Raising a lower bound one Pauli string at a time: one empty orbital and three lone pairs of the hydroperoxide ion with its O1–O2 bond stretched to 2.95 Å

The hydroperoxide ion (HO₂⁻, SMILES O[O-], with its heavy atoms numbered from the left), with its O1–O2 bond stretched from 1.46 to 2.95 Å. It lies in the xy plane. We keep 6 electrons in 4 localized RHF/cc-pVDZ orbitals, and freeze the other 12. Filled in the mean field: 1 = p(O2), 2 = pz(O2), 3 = p(O1). Empty: 4 = p′(O2).

With 3 up and 3 down electrons there are 16 determinants, which fit in 4 qubits. Qubits 1 and 2 say which orbital has no up electron, as 00, 10, 01 or 11 for orbitals 1 to 4, and qubits 3 and 4 say which has no down electron. In Pauli strings, with rounded coefficients in millihartree and without its constant or any very small terms, H is defined as the average of this sum and its image under the exchange of qubits 1 ↔ 3 and 2 ↔ 4:
−58 X1 + 166 Z1 − 165 Z2 + 58 X1Z2 − 166 Z1Z2 + 26 X1X3 − 58 X1Z3 + 65 Z1Z3 + 59 X1Z4 − 109 Z1Z4 + 10 X2X4 + 84 Z2Z4 − 12 X1Z2X3 + 58 X1Z2Z3 + 58 Z1Z2X3 − 90 Z1Z2Z3 + 9 X1X2X4 − 59 X1Z2Z4 − 18 Z1X2X4 + 109 Z1Z2Z4 + 10 X1X2X3X4 − 18 Y1Y2X3X4 + 26 X1Z2X3Z4 − 58 X1Z2Z3Z4 + 10 Y1Y2Y3Y4 − 9 Y1Y2Z3X4 + 10 Z1X2Z3X4 + 65 Z1Z2Z3Z4

E₀ is the lowest eigenvalue of this H. Its energy is linear in the moments, the expectation values of Pauli strings. As H is real, we can take the state to be real, so that strings with an odd number of Y's have moment zero. We also average the state over the exchange, so that a string and its image have the same moment. Minimizing ⟨H⟩ over all values of the moments that meet a chosen set of necessary conditions is a semidefinite program, and gives a lower bound (the moment or sum-of-squares hierarchy, or bootstrap).

The conditions that we impose are:
- Box bounds: every moment is within ±1.
- The square O†O has ⟨O†O⟩ ≥ 0 for every real combination O of the operators in a chosen basis, so that their moment matrix ⟨A†B⟩ is positive semidefinite. The basis can hold 1 and any string, times i if it has an odd number of Y's. Products follow from X² = Y² = Z² = 1, XY = iZ, YZ = iX and ZX = iY. A moment enters the program when it first appears in H or in a condition, so a larger basis can bring new unknowns. So we test a candidate on the known part of its matrix, leaving out the operators whose products with it are new moments.

This H is small enough to diagonalize, so we do that first. To make a trial state, we take the main kets of the exact lowest state, and optimize and round their amplitudes. This trial state, which we don't normalize, gives an upper bound. Its kets give the qubits in order, with Z = 1 on 0 and Z = −1 on 1.
ψ = 20|1100⟩ − 20|0011⟩ + |0100⟩ − |0001⟩
Its energy is U ≈ −179.424, and its correlation energy, counted from its first ket, is 38. By the gap we mean U minus the lower bound, and by a gain or loss a rise or fall of the lower bound. We also use E₀ to judge our progress and decide when to stop.

We start with these operators in the basis:
Basis: 1, X1, iY1, Z1, X2, iY2, Z2, X3, iY3, Z3, X4, iY4, Z4, X1X3, iX1Y3, X1Z3, iY1X3, Y1Y3, iY1Z3, Z1X3, iZ1Y3, Z1Z3, X2X4, iX2Y4, X2Z4, iY2X4, Y2Y4, iY2Z4, Z2X4, iZ2Y4, Z2Z4
The bound is then −309.8.

At each step we look for single operators or small groups that would rule out the current minimizer, and shortlist them, mainly by cheap estimates that use ψ. We try each candidate by solving again, and keep the one that raises the bound most per operator. Those that we show or work through are picked afterwards: the winner, and a sample that favours large gains and violations. Choices are made before rounding, and ties or very near ties are broken arbitrarily. Gains, losses and computed bounds follow from the rounded gaps, so a very small gain or loss shows as zero. Moments, matrix entries, weights and other diagnostics are each rounded from unrounded values, so they can disagree in the last digits, or show as zero when small. Numbers are computed in floating point unless they are called proved. Proved bounds are rounded outwards, and the windows between them come from the printed numbers, as do percentages. By the minimizer we mean the optimal moments, taken near their analytic centre if they aren't unique.

The dual solution is a certificate: it writes ⟨H⟩ as the bound plus nonnegative terms, such as weighted squares. A term's slack is its value in ψ, so the slacks add up to the gap and show where the bound, or ψ, falls short. In a tight certificate, an operator's square can therefore have a large weight only if the operator nearly annihilates ψ. A certificate's split into squares isn't unique, so squares that we quote in different places can come from different splits. If a square averages to −v at the minimizer, forcing it up to zero should raise the bound by about kv²/2, where k is its stiffness. A new operator often gains more than that, since it allows other squares too. One extra solve gives the stiffness of every square: 1/k = gᵀ(∇²Φ)⁻¹g, where g is the gradient of that average with respect to the independent moments, and Φ = −μ Σ log det is the interior-point solver's barrier, summed over the blocks and scalar inequalities, at the central path's point with μ = gap/200.

Step 1. The gap is 130.4. We try 48 candidates, and show 6.
The off-diagonal moments that lower the minimizer's energy most, relative to ψ, are ⟨X1Z2Z4⟩ = 0.42 (−0.05 in ψ; coefficient −59 in ⟨H⟩, counting every term with this moment), ⟨Z1Z2X3⟩ = −0.29 (0.05 in ψ; coefficient 58 in ⟨H⟩) and ⟨X1Z2X3Z4⟩ = −0.46 (0.00 in ψ; coefficient 26 in ⟨H⟩).
add | lowest eigenvector of the enlarged matrix | eigenvalue −v | eigenvector's square in ψ | k | kv²/2 | gain
Z1Z4 | 0.6 Z1Z4 − 0.6 Z2Z4 − 0.5 Z1Z3 − 0.1 X1X3 + … | −0.85 | 0.32 | 210 | 76 | 54.6
Z2Z3 | 0.6 Z2Z3 − 0.6 Z2Z4 − 0.5 Z1Z3 − 0.1 X1X3 + … | −0.85 | 0.32 | 210 | 76 | 54.6
iX1X2Y4 | 0.6 iX1X2Y4 − 0.4 Y1Y3 + 0.4 Z4 − 0.3 iY3 + … | −0.43 | 0.14 | 73 | 6.7 | 5.5
Z1Z2Z4 | 0.6 Z1Z2Z4 − 0.6 Z4 + 0.5 Z3 + 0.2 iY1X3 + … | −0.85 | 0.35 | 180 | 65 | 53.1
Z2Z3Z4 | 0.6 Z2Z3Z4 − 0.6 Z2 + 0.5 Z1 + 0.2 iX1Y3 + … | −0.85 | 0.35 | 180 | 65 | 53.1
iX1Z2Y3Z4 | 0.6 iX1Z2Y3Z4 − 0.5 iY2X4 + 0.5 iY1X3 + 0.2 Z3 + … | −0.71 | 0.35 | 55 | 14 | 11.9
We keep Z1Z4. To see why Z1Z4 and Z2Z4 go together, note that Z1Z4|1100⟩ = Z2Z4|1100⟩. So this ket of ψ is annihilated by Z1Z4 − Z2Z4. Its square averages to 0.005 in ψ, against 1.0 for Z1Z4 alone. The new certificate has Z1Z4 in the square of Z2Z4 − 0.82 Z1Z4 + 0.79 Z1Z3 + 0.67 + …, with weight 31.

Step 2. The gap is 75.8. We try 50 candidates, and show 9.
Terms with most slack, taking at most one from each block: the square of Z2Z4 − 0.82 Z4 − 0.76 Z2 + 0.74 Z1Z3 + … with weight 34 has 56.
Off the diagonal, the energy is lowered most by ⟨Z1Z2X3⟩ = −0.39 (0.05 in ψ; coefficient 58 in ⟨H⟩), ⟨X1Z4⟩ = −0.32 (0.05 in ψ; coefficient 59 in ⟨H⟩) and ⟨X1Z2Z4⟩ = 0.31 (−0.05 in ψ; coefficient −59 in ⟨H⟩).
The minimizer has ⟨Z1Z4⟩ = 0.71 (−1.00 in ψ) and ⟨Z1Z2Z3Z4⟩ = −0.73 (1.00 in ψ). For O = Z1Z4 + Z2Z3 − 1,
⟨O†O⟩ = 3 + 2⟨Z1Z2Z3Z4⟩ − 4⟨Z1Z4⟩ = 3.00 − 1.46 − 2.84 = −1.30, against 9.0 in ψ.
Adding Z2Z3 would give the enlarged matrix the lowest eigenvalue −0.62, whose eigenvector's square has stiffness 46, which suggests a gain of 8.8. It gains 13.5.
Other candidates:
add | eigenvector | −v | in ψ | k | kv²/2 | gain
Z3Z4 | 0.6 Z3Z4 − 0.5 Z2Z4 − 0.5 Z1Z3 + 0.3 X1 + … | −0.67 | 2.5 | 50 | 11 | 22.7
Y1Z2Y3 | 0.6 Y1Z2Y3 − 0.5 iX2Y4 − 0.4 iY1X3 + 0.3 iX1Y3 + … | −0.59 | 0.42 | 65 | 11 | 10.1
Z1Z2Z4 | 0.6 Z1Z2Z4 − 0.5 Z2 + 0.5 Z3 − 0.3 Z1X3 + … | −0.69 | 2.1 | 55 | 13 | 27.4
X1Y2Y3X4 | 0.6 X1Y2Y3X4 − 0.5 Z2Z4 − 0.5 Z1Z3 − 0.3 Z1Z4 + … | −0.93 | 0.64 | 57 | 25 | 15.6
Y1X2Y3X4 | 0.6 Y1X2Y3X4 − 0.5 Z2Z4 − 0.4 Z1Z4 − 0.3 Z1Z3 + … | −0.80 | 0.52 | 34 | 11 | 9.6
iY1Y2X3Y4 | 0.6 iY1Y2X3Y4 − 0.5 Z4 − 0.4 Z3 + 0.2 X3 + … | −0.46 | 0.77 | 67 | 7.1 | 6.3
iY1Z2X3Z4 | 0.6 iX2Y4 − 0.6 iY1Z2X3Z4 − 0.5 iX1Y3 + 0.2 iY1 + … | −0.77 | 0.40 | 67 | 20 | 13.0
iZ1Y2Z3X4 | 0.6 iZ1Y2Z3X4 − 0.5 iX1Y3 + 0.5 iX2Y4 + 0.2 Z2 + … | −0.78 | 0.45 | 71 | 22 | 10.5
We keep Z1Z2Z4. Note that Z1Z2Z4|1100⟩ = Z4|1100⟩. So this ket of ψ is annihilated by Z1Z2Z4 − Z4. Its square averages to 0.005 in ψ, against 1.0 for Z1Z2Z4 alone. The new certificate has Z1Z2Z4 in the square of Z4 + 0.9 Z2 − 0.88 Z1Z2Z4 − 0.76 Z3 + …, with weight 19.

Step 3. The gap is 48.4. We try 50 candidates, and show 10.
Off the diagonal, the energy is lowered most by ⟨Z1Z2X3⟩ = −0.51 (0.05 in ψ; coefficient 58 in ⟨H⟩), ⟨X1Z4⟩ = −0.42 (0.05 in ψ; coefficient 59 in ⟨H⟩) and ⟨X1Z2Z4⟩ = 0.32 (−0.05 in ψ; coefficient −59 in ⟨H⟩).
The minimizer has ⟨Z1Z2Z3Z4⟩ = −0.20 (1.00 in ψ), ⟨Y1Y2X3X4⟩ = 0.74, ⟨X1Z2Z3Z4⟩ = 0.04 and ⟨Y1Y2Z3X4⟩ = 0.42. For O = X1Y2Y3X4 − 0.7 Z1Z3 − 0.7 Z2Z4 + 0.4 Z1X3,
⟨O†O⟩ = 2.14 − 2.8⟨Y1Y2X3X4⟩ − 0.8⟨Y1Y2Z3X4⟩ + 0.98⟨Z1Z2Z3Z4⟩ − 0.56⟨X1Z2Z3Z4⟩ = 2.14 − 2.07 − 0.34 − 0.20 − 0.02 = −0.49, against 0.31 in ψ.
Adding X1Y2Y3X4 would give eigenvalue −0.57 and stiffness 49, so we expect 8.0. It gains 6.8.
Other candidates:
add | eigenvector | −v | in ψ | k | kv²/2 | gain
Z1Z2Z3 | 0.5 Z1Z2Z3 + 0.3 Z2 + 0.3 Z4 − 0.3 Z1Z2Z4 + … | −0.38 | 0.22 | 240 | 17 | 16.9
X1X3Z4 | 0.5 X1X3Z4 + 0.4 X3 + 0.4 Z2 − 0.3 iY3 + … | −0.44 | 0.22 | 71 | 6.9 | 7.9
Z1Z3Z4 | 0.5 Z1Z3Z4 + 0.3 Z4 + 0.3 iY1 + 0.3 iY1Z3 + … | −0.39 | 0.50 | 150 | 11 | 14.2
iX1X2X3Y4 | 0.6 iX1X2X3Y4 + 0.4 Z1Z2Z4 + 0.3 Z3 − 0.3 iY1Z3 + … | −0.59 | 0.26 | 48 | 8.4 | 7.0
iY1X2Y3Y4 | 0.6 iY1X2Y3Y4 − 0.5 Z2 + 0.3 X1 − 0.3 Z1X3 + … | −0.46 | 0.33 | 51 | 5.4 | 6.2
iY1X2Y3Y4, iZ1Y2Y3Y4 | 0.5 iY1X2Y3Y4 − 0.5 Z2 + 0.4 X1 + 0.4 iZ1Y2Y3Y4 + … | −0.69 | 0.19 | 19 | 4.5 | 7.5
iY1Y2Y3X4 | 0.6 iY1Y2Y3X4 − 0.4 Z1Z2Z4 − 0.3 Z4 + 0.3 X3 + … | −0.59 | 0.34 | 48 | 8.4 | 7.8
iZ1X2Z3Y4 | 0.5 iZ1X2Z3Y4 − 0.5 iY1X3 + 0.4 iY2X4 − 0.2 iY1Z3 + … | −0.40 | 0.13 | 78 | 6.2 | 6.6
Z1Y2Z3Y4 | 0.6 X1X3 − 0.5 Z1Y2Z3Y4 + 0.4 X2X4 + 0.3 Z2Z4 + … | −0.35 | 0.11 | 76 | 4.7 | 5.2
We keep Z1Z2Z3. Note that Z1Z2Z3|1100⟩ = Z1Z2Z4|1100⟩. So this ket of ψ is annihilated by Z1Z2Z3 − Z1Z2Z4. Its square averages to 0.005 in ψ, against 1.0 for Z1Z2Z3 alone. The new certificate has Z1Z2Z3 in the square of Z4 − 0.9 Z1Z2Z4 + 0.88 Z2 + 0.74 Z1Z2Z3 + …, with weight 16.

Step 4. The gap is 31.5. We try 50 candidates, and show 11.
Terms with most slack: the square of Z2 + 0.97 Z4 − 0.8 Z2Z4 − 0.78 Z1Z2Z4 + … with weight 23 has 26.
The minimizer has ⟨X2X4⟩ = −0.20 (0.00 in ψ; coefficient 10 in ⟨H⟩), ⟨Y1Z2Y3Z4⟩ = 0.10 (0.00 in ψ; coefficient 0 in ⟨H⟩) and ⟨Y1Y2Y3Y4⟩ = −0.87. For O = Y1Y3 + Y2Y4 − Z2Z4 + Y1X2Y3X4,
⟨O†O⟩ = 4 + 4⟨Y1Y2Y3Y4⟩ − 4⟨Y1Z2Y3Z4⟩ + 4⟨X2X4⟩ = 4.00 − 3.48 − 0.40 − 0.80 = −0.68, against 0 in ψ.
Adding Y1X2Y3X4 would give eigenvalue −0.38 and stiffness 69, so we expect 5.0. It gains 5.1.
Other candidates:
add | eigenvector | −v | in ψ | k | kv²/2 | gain
X1Z2 | 0.5 X1Z2 − 0.5 iY1X3 + 0.4 X1X3 + 0.3 iY2X4 + … | −0.27 | 0.15 | 140 | 5.1 | 6.0
Z1Z2X3 | 0.5 Z1Z2X3 − 0.4 Z2 + 0.4 Z1 − 0.4 X3 + … | −0.22 | 0.049 | 310 | 7.5 | 13.0
Z2X3Z4 | 0.5 Z2X3Z4 + 0.4 Z4 + 0.3 Z1Z4 + 0.3 X1 + … | −0.32 | 0.16 | 200 | 10 | 16.0
iX1X2X3Y4 | 0.6 iX1X2X3Y4 − 0.4 iY1Z3 + 0.4 Z1Z2Z3 + 0.3 iY2X4 + … | −0.52 | 0.18 | 71 | 10 | 8.2
X1X2Z3X4, X1Y2Y3X4 | 0.5 X1Y2Y3X4 + 0.4 X1X2Z3X4 − 0.3 Z1Z4 + 0.3 Z1X3 + … | −0.59 | 0.12 | 44 | 7.7 | 9.0
iX1X2Z3Y4 | 0.6 iX1X2Z3Y4 + 0.4 iY1X3 + 0.4 Z1Z2Z4 − 0.4 X3 + … | −0.48 | 0.15 | 96 | 11 | 8.8
iY1Y2Y3X4 | 0.6 iY1Y2Y3X4 − 0.4 Z4 + 0.3 X3 − 0.3 Z1Z2Z3 + … | −0.43 | 0.19 | 62 | 5.7 | 5.9
iY1Z2Z3Z4 | 0.5 iY1Z2Z3Z4 − 0.4 iX2Y4 + 0.4 iZ1Y3 + 0.3 Z1Z2Z3 + … | −0.36 | 0.22 | 81 | 5.2 | 8.5
iZ1X2X3Y4 | 0.5 iZ1X2X3Y4 + 0.5 iY1Z3 + 0.3 Y2Y4 − 0.3 iY2X4 + … | −0.34 | 0.13 | 96 | 5.5 | 6.3
Z1Z2X3Z4 | 0.5 Z1Z2X3Z4 + 0.4 Z1Z4 + 0.4 Z4 − 0.3 Z2Z4 + … | −0.28 | 0.18 | 260 | 10 | 12.7
We keep Z2X3Z4. Note that Z2X3Z4|1100⟩ = −X3|1100⟩. So this ket of ψ is annihilated by Z2X3Z4 + X3. Its square averages to 0 in ψ, against 1.0 for Z2X3Z4 alone.

Step 5. The gap is 15.51. We try 50 candidates, and show 10.
Terms with most slack: the square of Z4 − 0.69 Z1Z2Z4 + 0.68 Z2 + 0.64 Z1Z4 + … with weight 25 has 11.9.
The minimizer has ⟨Z1Z2Z3Z4⟩ = 0.17 (1.00 in ψ), ⟨Y1Y2Z3X4⟩ = 0.44 (0.05 in ψ; coefficient −9 in ⟨H⟩), ⟨X1Z2⟩ = 0.06, ⟨X1X2X3X4⟩ = −0.68 and ⟨Y1Y2Y3Y4⟩ = −0.77. For O = iY1X2Z3X4 − 0.7 Z2X3Z4 + 0.5 Z2 + 0.5 iZ1Y3,
⟨O†O⟩ = 1.99 + 1.4⟨Y1Y2Y3Y4⟩ − ⟨Y1Y2Z3X4⟩ + ⟨X1X2X3X4⟩ − 0.7⟨X1Z2⟩ + 0.7⟨Z1Z2Z3Z4⟩ = 1.990 − 1.078 − 0.440 − 0.680 − 0.042 + 0.119 = −0.131, against 0.28 in ψ.
Adding iY1X2Z3X4 would give eigenvalue −0.38 and stiffness 49, so we expect 3.5. It gains 3.84.
Other candidates:
add | eigenvector | −v | in ψ | k | kv²/2 | gain
X1Z4 | 0.4 Z2 − 0.4 Z3 + 0.3 X1Z3 − 0.3 X1Z4 + … | −0.094 | 0.045 | 320 | 1.4 | 2.45
Z2X3 | 0.4 Z4 − 0.4 Z2X3 − 0.3 Z1Z2Z4 + 0.3 Z1X3 + … | −0.12 | 0.063 | 370 | 2.7 | 6.26
Z3Z4 | 0.5 Z1Z4 + 0.4 Z3Z4 + 0.3 Z2X3Z4 − 0.3 + … | −0.15 | 0.15 | 150 | 1.7 | 2.58
Z1X3Z4 | 0.4 Z1X3Z4 + 0.4 Y2Y4 + 0.3 Y1Y3 − 0.3 iX2Y4 + … | −0.18 | 0.056 | 250 | 4.1 | 5.12
Y2X3Y4 | 0.5 Y2X3Y4 + 0.4 iY1Z3 − 0.4 Z1Z2Z3 − 0.3 iY2X4 + … | −0.35 | 0.068 | 53 | 3.2 | 3.80
Y2Y3X4, iX1X2Z3Y4 | 0.5 iX1X2Z3Y4 + 0.5 Z1Z2Z4 + 0.4 iY1X3 − 0.4 Y2Y3X4 + … | −0.52 | 0.080 | 14 | 1.9 | 4.06
iX1X2Z3Y4 | 0.5 iX1X2Z3Y4 + 0.4 Z1Z2Z4 + 0.4 iY1X3 − 0.3 X3 + … | −0.34 | 0.068 | 44 | 2.5 | 3.61
iZ1Y2X3X4 | 0.5 iZ1Y2X3X4 + 0.4 iX1Y3 − 0.3 X1 − 0.3 iX2Y4 + … | −0.19 | 0.030 | 130 | 2.3 | 2.56
Z1Z2X3Z4 | 0.4 Z1Z2X3Z4 + 0.4 Z2 + 0.3 Z4 − 0.2 + … | −0.16 | 0.094 | 260 | 3.3 | 6.03
We keep Z2X3. Note that Z2X3|1100⟩ = Z1X3|1100⟩. So this ket of ψ is annihilated by Z2X3 − Z1X3. Its square averages to 0.005 in ψ, against 1.0 for Z2X3 alone.

Step 6. The gap is 9.25. We try 50 candidates, and show 6.
Terms with most slack: the square of Z4 − 0.72 Z3 − 0.71 Z1Z2Z4 − 0.71 Z1 + … with weight 25 has 5.7.
add | eigenvector | −v | in ψ | k | kv²/2 | gain
Z1Z2 | 0.4 Z1Z2 + 0.3 Z4 + 0.3 X3 + 0.3 Z1Z4 + … | −0.078 | 0.074 | 420 | 1.3 | 3.72
X1Z2Z3 | 0.5 iY2X4 − 0.4 iY1Z3 − 0.4 Y1Y3 − 0.3 X1Z2Z3 + … | −0.10 | 0.045 | 200 | 1.0 | 1.95
Z1X3Z4 | 0.4 iX2Y4 − 0.4 Y1Y3 − 0.4 Z1X3Z4 − 0.4 Y2Y4 + … | −0.11 | 0.050 | 150 | 0.91 | 1.19
Y2X3Y4 | 0.5 Y2X3Y4 + 0.4 iY1Z3 − 0.4 Z1Z2Z3 − 0.3 iY2X4 + … | −0.33 | 0.069 | 53 | 2.9 | 3.28
iY1X2Z3X4 | 0.6 iY1X2Z3X4 + 0.4 Z2 + 0.3 iZ1Y3 − 0.3 Z2X3Z4 + … | −0.37 | 0.033 | 46 | 3.1 | 3.55
Y1X2Z3Y4 | 0.5 Y1X2Z3Y4 − 0.4 Z2Z4 − 0.4 X1X3 + 0.2 Z2X3 + … | −0.27 | 0.076 | 31 | 1.1 | 2.17
We keep Z1Z2.

Step 7. The gap is 5.53. We try 50 candidates, and show 10.
Terms with most slack: the square of Z4 − 0.88 Z1Z2Z4 − 0.83 Z3 + 0.81 X3 + … with weight 16 has 4.1.
add | eigenvector | −v | in ψ | k | kv²/2 | gain
X3Z4 | 0.4 iX2Y4 − 0.4 iX1Y3 + 0.3 Z1 + 0.3 X3Z4 + … | −0.058 | 0.023 | 550 | 0.93 | 2.44
Z1Z2X3, iX1X2Y3X4 | 0.7 iX1X2Y3X4 − 0.4 Z1Z2X3 + 0.2 X3 − 0.2 Z2X3 + … | −0.23 | 0.055 | 86 | 2.3 | 3.80
X1X2X4 | 0.6 X1X2X4 + 0.4 Z1Z2Z3 + 0.2 X3 − 0.2 Z3 + … | −0.29 | 0.085 | 41 | 1.7 | 1.95
Y2X3Y4 | 0.5 Y2X3Y4 − 0.4 Z1Z2Z3 + 0.3 iY1Z3 − 0.3 iY2X4 + … | −0.25 | 0.055 | 61 | 1.9 | 2.01
Y2Y3X4 | 0.5 Y2Y3X4 − 0.5 Z1Z2Z4 − 0.3 iY1X3 + 0.3 Z1Z2Z3 + … | −0.25 | 0.088 | 62 | 1.9 | 3.63
iX1Y2X3X4, iY1Z2Z3Z4 | 0.5 iY1Z2Z3Z4 − 0.5 iX2Y4 − 0.4 iX1Y2X3X4 + 0.3 iZ1Y3 + … | −0.44 | 0.089 | 17 | 1.6 | 2.59
X1Z2X3Z4 | 0.5 X1Z2X3Z4 − 0.4 Y2Y4 + 0.3 X1X3 + 0.3 Z2Z4 + … | −0.13 | 0.031 | 110 | 0.93 | 1.81
iY1X2Z3X4 | 0.6 iY1X2Z3X4 + 0.4 Z2 + 0.3 iZ1Y3 − 0.3 iX2Y4 + … | −0.30 | 0.012 | 56 | 2.5 | 2.09
iY1Z2Z3Z4, iZ1Z2Y3Z4 | 0.4 iY2X4 + 0.4 iX2Y4 − 0.4 iY1Z2Z3Z4 − 0.4 iZ1Z2Y3Z4 + … | −0.45 | 0.011 | 19 | 1.9 | 2.55
iZ1X2X3Y4 | 0.5 iZ1X2X3Y4 + 0.4 Z3 + 0.3 iY1Z3 − 0.3 Z1Z2Z3 + … | −0.18 | 0.017 | 170 | 2.8 | 1.99
We keep Y2Y3X4.

Step 8. The gap is 1.902. We try 50 candidates, and show 10.
The minimizer has ⟨Y2Y4⟩ = −0.418 (0.00 in ψ; coefficient 0 in ⟨H⟩), ⟨Y1Y3⟩ = −0.096 and ⟨Y1Y2Y3Y4⟩ = −0.549. For O = Y1Y3 + Y2Y4 + Y1Y2Y3Y4 + 1,
⟨O†O⟩ = 4 + 4⟨Y1Y2Y3Y4⟩ + 4⟨Y2Y4⟩ + 4⟨Y1Y3⟩ = 4.00 − 2.20 − 1.67 − 0.38 = −0.25, against 0 in ψ.
Adding Y1Y2Y3Y4 would give eigenvalue −0.10 and stiffness 92, so we expect 0.46. It gains 0.516.
Other candidates:
add | eigenvector | −v | in ψ | k | kv²/2 | gain
X1Z4 | 0.3 Z4 − 0.3 Z3 − 0.3 Z1Z2Z4 − 0.2 X1Z4 + … | −0.027 | 0.0059 | 1100 | 0.40 | 1.033
X3Z4 | 0.4 iX2Y4 + 0.4 X3Z4 − 0.4 iX1Y3 + 0.3 Z1 + … | −0.052 | 0.0089 | 440 | 0.59 | 1.117
X2X3X4 | 0.5 X2X3X4 + 0.4 X1 − 0.3 Z1Z2Z3 + 0.3 Z1Z2Z4 + … | −0.084 | 0.013 | 100 | 0.35 | 0.660
iX2X3Y4 | 0.4 iX2X3Y4 − 0.4 Z3 + 0.4 Z4 + 0.3 X1Z3 + … | −0.071 | 0.012 | 300 | 0.76 | 1.410
Z2Z3Z4 | 0.4 Z1Z2Z4 + 0.4 Y1Y3 + 0.3 Z2Z3Z4 + 0.3 Y2Y4 + … | −0.037 | 0.015 | 380 | 0.26 | 0.632
X1X2X3X4 | 0.5 X1X2X3X4 + 0.4 X2X4 + 0.3 X1X3 + 0.3 + … | −0.11 | 0.008 | 140 | 0.85 | 1.169
Y1X2Y3X4 | 0.6 Y1X2Y3X4 − 0.4 Z2Z4 − 0.3 Z1Z3 + 0.2 Y1Y3 + … | −0.12 | 0.013 | 97 | 0.70 | 1.518
iY1X2Z3X4 | 0.6 iY1X2Z3X4 − 0.4 Z2X3Z4 + 0.3 iZ1Y3 − 0.2 Z4 + … | −0.15 | 0.006 | 71 | 0.80 | 1.269
Y1Y2Z3X4 | 0.3 X1X3 + 0.3 Z2Z4 + 0.3 Y1Y2Z3X4 + 0.3 + … | −0.048 | 0.019 | 220 | 0.25 | 0.891
We keep Y1X2Y3X4. The new certificate has Y1X2Y3X4 in the square of Y1X2Y3X4 + 0.96 Z4 − 0.96 Z3 − 0.65 Z1Z3 + …, with weight 4.6, and its cross terms with Y1X2Y3X4 supply 6.0 of the coefficient 10 of ⟨X1X2X3X4⟩ in ⟨H⟩.

Step 9. The gap is 0.384. We try 50 candidates, and show 10.
Terms with most slack: the square of Z1Z2Z4 − 0.81 Z4 − 0.77 Z1Z2Z3 + 0.72 + … with weight 18 has 0.25.
add | eigenvector | −v | in ψ | k | kv²/2 | gain
X1Z4 | 0.5 Z1Z2Z4 − 0.3 Z1Z2Z3 + 0.3 iY1X3 + 0.1 X1Z4 + … | −0.010 | 0.0015 | 2400 | 0.12 | 0.333
iZ2Y3, Z1X3Z4 | 0.4 iZ1Y3 − 0.3 iZ2Y3 − 0.3 Z2X3Z4 + 0.3 Z1X3Z4 + … | −0.025 | 0.0020 | 310 | 0.10 | 0.226
Z2Z3 | 0.4 Z2Z3 − 0.4 Y1X2Y3X4 + 0.3 Z1Z2 + 0.3 Z1Z4 + … | −0.021 | 0.0020 | 590 | 0.13 | 0.251
Y1X2Y4 | 0.4 Z1Z2Z4 + 0.3 Z2Z4 − 0.3 Z1Z2Z3 + 0.2 Y1X2Y4 + … | −0.012 | 0.0042 | 1100 | 0.079 | 0.312
Z1Z3Z4 | 0.4 Z4 − 0.3 Z1 − 0.3 Z3 + 0.2 Z1Z3Z4 + … | −0.0072 | 0.0024 | 2100 | 0.054 | 0.115
iX2X3Y4 | 0.4 Z3 − 0.3 Z4 − 0.3 iX2X3Y4 − 0.3 X1Z3 + … | −0.025 | 0.0042 | 510 | 0.16 | 0.301
X2Y3Y4 | 0.4 Z1Z2Z4 + 0.4 X2Y3Y4 − 0.3 Z1Z2Z3 + 0.3 iY1X3 + … | −0.040 | 0.0017 | 220 | 0.18 | 0.308
X1X2X3X4 | 0.6 X1X2X3X4 + 0.5 iY1X3 − 0.3 iY2X4 + 0.3 Z1Z2 + … | −0.026 | 0.0007 | 70 | 0.024 | 0.167
Y1Z2Y3Z4 | 0.4 Y1Z2Y3Z4 − 0.3 Y2Y4 − 0.3 X2X4 + 0.3 iY2X4 + … | −0.019 | 0.0024 | 460 | 0.083 | 0.143
Z1Y2Z3Y4 | 0.5 Z1Y2Z3Y4 + 0.4 Y1X2Y3X4 + 0.3 Y2Y4 − 0.3 Z3 + … | −0.039 | 0.0045 | 24 | 0.018 | 0.084
We keep X1Z4.

With 9 operators added, the bound is −179.475 and the gap is 0.051. We stop here, because little is left to gain in this way.

Putting every allowed operator into the basis would leave a gap of 0.002.

A cheaper search takes the candidate with the highest score per operator at each step, without trying the others. Let −v be the lowest eigenvalue that the candidate's block would have at the minimizer, and s the average in ψ of that eigenvector's square. From the same start, each score picks up to 9 operators, and stops sooner if it finds no candidate that fits. These are its picks, and the gap after each:
By the violation v: Z1Z2Z4 → 77.3; Z1Z2Z3 → 58.7; Z1Z4 → 31.5; iX1X2X3Y4 → 23.27; X2X3X4 → 18.82; Y1Y3Z4 → 16.16; X1X2X4 → 13.11; Z2X3 → 6.26; Z1Y2X3Y4 → 5.33.
By the relative violation v/(v + s): iZ1Z2Y3 → 126.7; iZ1X2X3Y4 → 125.3; iY1Z3Z4 → 122.8; Y1Z2Y3 → 117.1; iY1Z4 → 114.8; Z1X2X3X4 → 110.1; Z1X2X4 → 104.4; X1Z2Z3Z4 → 59.4; Z1Y2Y4 → 52.7.
By their product v²/(v + s): iY1Z2X3Z4 and iZ1Y2Z3X4 → 111.3; X2Z3X4 → 82.6; Z1Y2Y4 → 64.9; Z2Z3 → 42.4; X1Z2X3 → 31.2; Z1Z2X3Z4 → 25.44; Z1Z2 and Z1Z4 → 6.12.
By the estimate kv²/2, capped at gap × v/(v + s): Z1Z4 → 75.8; X1Y2Y3X4 → 60.2; Z1Z2Z4 → 41.6; Z1Z2Z3 → 25.85; iY1Z2X3 → 19.30; X1X2X3X4 → 17.20; Z1Z2X3 → 9.77; Z2X3 → 2.382; Z2Z3 → 0.678.
The search above left 0.051 after 9 operators.

The sum-of-squares certificate for the conditions that we chose, rounded to rational numbers and verified in exact arithmetic, proves E₀ ≥ −179.476. These are some of its main squares:
weight | operator | slack
19 | Z1Z2Z4 − 0.86 Z4 + 0.83 Z3 − 0.76 Z1Z2Z3 + … | 0.034
3.9 | iX2Y4 − 0.84 Y1X2Y3X4 + 0.76 iY1Z3 − 0.71 Y1Y3 + … | 0.007
2.6 | X1X3 − 0.88 iY1X3 + 0.88 X2X4 + 0.85 + … | 0.005
1.8 | Z3 − 0.9 X3 − 0.89 Z4 − 0.79 Y1Y3 + … | 0.006

With the trial state, we have proved −179.476 ≤ E₀ ≤ −179.423, a window of 0.053, or 0.14% of ψ's correlation energy. Our earlier diagonalization gave E₀ ≈ −179.425, so the lower bound is off by 0.051 and the upper by 0.002.